Certified bond orders and charges of borepin in the Hubbard model

The molecule is C₆H₇B, with the SMILES B1C=CC=CC=C1. Its seven heavy atoms, numbered in that order, have one π orbital each, and the seven bonds are 1–2–…–7 and 1–7. The Hamiltonian is H = −t Σ hᵢⱼ + Σ εᵢnᵢ + U Σ nᵢ↑nᵢ↓, where hᵢⱼ = Σσ (c†ᵢσ cⱼσ + h.c.) hops along a bond. Here t = 1 and U = 1.5, so energies are in units of t. The site energy εᵢ is 1.75 on boron 1, and 0 elsewhere.

Consider the lowest state of this finite lattice model with six π electrons and total spin S = Sᶻ = 0, or the equal mixture if there are several. We bound its expectation values of 11 local operators X, such as h₂₃, n₂, n₁↑n₁↓ and S₂·S₃. A bond's order is ⟨hᵢⱼ⟩/2.

Bounds are rounded outwards (lower ones down, upper ones up, after a tiny safety margin that can shift even round values). Ratios and percentages come from the printed numbers.

The Hückel levels are −1.883, −1.247, −0.875, 0.445, 0.860, 1.802 and 2.648, so six free electrons close a shell below a gap of 1.320. Atom by atom, the frontier orbitals are (0.37, 0.49, 0.05, −0.44, −0.44, 0.05, 0.49) at −0.875 and (0, 0.52, −0.23, −0.42, 0.42, 0.23, −0.52) at 0.445. A Lanczos vector of spin 0 over 1225 determinants shows that the lowest singlet has ⟨H⟩ ≤ −6.2149, against −5.9747 for the best determinant found, a correlation energy of 0.2402. So that singlet's ⟨X⟩ lies between the least and greatest values over all moments that obey its ceiling on ⟨H⟩, make ⟨A†B⟩ a positive semidefinite matrix, and have ⟨A†Z⟩ = 0 for Z = Σnᵢ − 6 and the total Sᶻ and S⁺. They are also invariant under spin rotations and the symmetry (2↔7, 3↔6, 4↔5). A and B run over 1, cᵢσ, nᵢ, nᵢ↑nᵢ↓, cᵢ↑cᵢ↓ and the spins Sᵢ and the families below, together with adjoints, spin-rotated images and i ↔ j.

level | added | moments | ⟨H⟩ ≥ | room under the ceiling | room/correlation energy | seconds for all X
1 | nᵢ↓cᵢ↑ on the 7 atoms | 122 | −6.3511 | 0.1362 | 57% | 2.1
2 | Sᶻᵢcⱼ↑ + S⁻ᵢcⱼ↓ on the 7 bonds; Sᶻᵢcₖ↑ + S⁻ᵢcₖ↓ on the 7 pairs i, k two bonds apart | 409 | −6.2503 | 0.0354 | 15% | 11
3 | nᵢcⱼ↑ on the 7 bonds; c†c and cc on all 21 pairs (the D, Q and G conditions); c†ⱼ↓cᵢ↑cᵢ↓ on the 7 bonds | 1099 | −6.2233 | 0.0084 | 3.5% | 100
4 | stationarity conditions, ⟨[H, A†B]⟩ = 0, true of any eigenstate, for A and B of the form cᵢ↑ or nᵢ↓cᵢ↑ | 1099 | −6.2230 | 0.0081 | 3.4% | 90

Each end of each interval on ⟨X⟩ has its own verified certificate.

X | free electrons | level 1 | level 2 | level 3 | level 4 | symmetry-averaged trial state
h₁₂ | 0.932 | [0.68, 1.21] | [0.85, 1.12] | [0.9205, 1.0492] | [0.9724, 0.9987] | 0.9864
h₂₃ | 1.490 | [1.05, 1.63] | [1.24, 1.54] | [1.3388, 1.4774] | [1.3934, 1.4273] | 1.4148
h₃₄ | 1.160 | [0.82, 1.48] | [0.97, 1.32] | [1.064, 1.232] | [1.135, 1.168] | 1.149
h₄₅ | 1.428 | [0.87, 1.66] | [1.15, 1.54] | [1.270, 1.453] | [1.342, 1.384] | 1.367
h₂₃ − h₁₂ | 0.558 | [−0.09, 0.87] | [0.16, 0.66] | [0.3051, 0.5418] | [0.4016, 0.4475] | 0.4284
n₁ | 0.333 | [0.19, 0.66] | [0.29, 0.54] | [0.3498, 0.4660] | [0.3956, 0.4165] | 0.4059
n₂ | 1.014 | [0.78, 1.15] | [0.877, 1.063] | [0.9252, 1.0160] | [0.9646, 0.9777] | 0.9713
n₁↑n₁↓ | 0.028 | [−0.001, 0.106] | [0.006, 0.059] | [0.0161, 0.0417] | [0.0258, 0.0308] | 0.0281
n₂↑n₂↓ | 0.257 | [0.05, 0.27] | [0.125, 0.232] | [0.1547, 0.2072] | [0.1747, 0.1875] | 0.1827
S₁·S₂ | −0.081 | [−0.47, 0.47] | [−0.160, −0.068] | [−0.1297, −0.0892] | [−0.1164, −0.0996] | −0.1077
S₂·S₃ | −0.208 | [−0.57, 0.57] | [−0.326, −0.196] | [−0.2932, −0.2322] | [−0.2711, −0.2523] | −0.2614

Level 2 proves that bond 2–3 has a higher order than 1–2. Level 3 proves that the interaction lowers ⟨S₂·S₃⟩. Level 4 proves that atom 2 has a positive π charge. Subtracting level 4's intervals of h₂₃ and h₁₂ would give [0.3947, 0.4549], 1.31 times as wide as bounding the difference itself. Stationarity narrows the intervals by 59% for S₁·S₂ up to 86% for n₂.

A worse trial state raises the ceiling. At level 3 the interval for h₁₂ then grows like this:

ceiling raised by | room | interval | width/√room
0 | 0.0084 | [0.9205, 1.0492] | 1.4
0.008 | 0.0164 | [0.8930, 1.0731] | 1.4
0.02 | 0.0284 | [0.8617, 1.0989] | 1.4
0.1 | 0.1084 | [0.7311, 1.1927] | 1.4

From the first row to the third, the width goes as the room to the power 0.50, near the ½ expected if the least energy at fixed ⟨X⟩ is quadratic in ⟨X⟩.